Testing the harmonic approximation for a quartic single well

A particle on the line has H = −d²/dx² + V with V = x⁴ − x² − 2x (ħ²/2m = 1). E₀ is its lowest energy. Let C be the estimate of E₀ from the harmonic approximation at the minimum of V. Prove or refute the claim E₀ ≥ C.

Bounds are rounded outwards (lower ones down, upper ones up), and in the proof C is rounded towards E₀. Gaps and percentages come from the rounded numbers as printed.

V has its least value −2 at x = 1, where its second derivative in x is 10. So C = −2 + √5 > 0.23.

Take ψ = φ = e^(−3(x − 1/2)²/4), so that ψ′/φ = 3/4 − 3x/2. Averaging over the normalized φ², x is Gaussian with mean 1/2 and variance 1/3, so ⟨x⟩ = 1/2, ⟨x²⟩ = 7/12 and ⟨x⁴⟩ = 43/48. Then
  kinetic = ⟨9x²/4 − 9x/4 + 9/16⟩ = 21/16 − 9/8 + 9/16 = 3/4
  potential = ⟨x⁴ − x² − 2x⟩ = 43/48 − 7/12 − 1 = −11/16
and E₀ ≤ 3/4 − 11/16 = 1/16 < 0.07. That is less than C, so the claim is false.

A valid lower bound. For real W(x), integrating ‖ψ′ + Wψ‖² by parts gives H = A†A + U, with A = d/dx + W and U = V + W′ − W². As A†A ≥ 0, E₀ ≥ inf U, and a number lies under U if the difference can be written with no negative term. With W = bx² + a, U = (1 − b²)x⁴ − (2ab + 1)x² + (2b − 2)x − a², and inf U is largest near a = −0.500 and b = 1.00. For W = x² − 1/2,
  W′ = 2x and W² = x⁴ − x² + 1/4
  U = −1/4
so E₀ ≥ −1/4 = −0.25.

So −0.25 ≤ E₀ ≤ 0.07, a gap of 16% of the zero-point energy (1.94). Numerically (uncertified) E₀ ≈ −0.065. On the same scale the lower bound misses it by 9.5%, and the upper by 7.0%. C ≈ 0.236 lies above the numerical E₀ by 16% of that scale.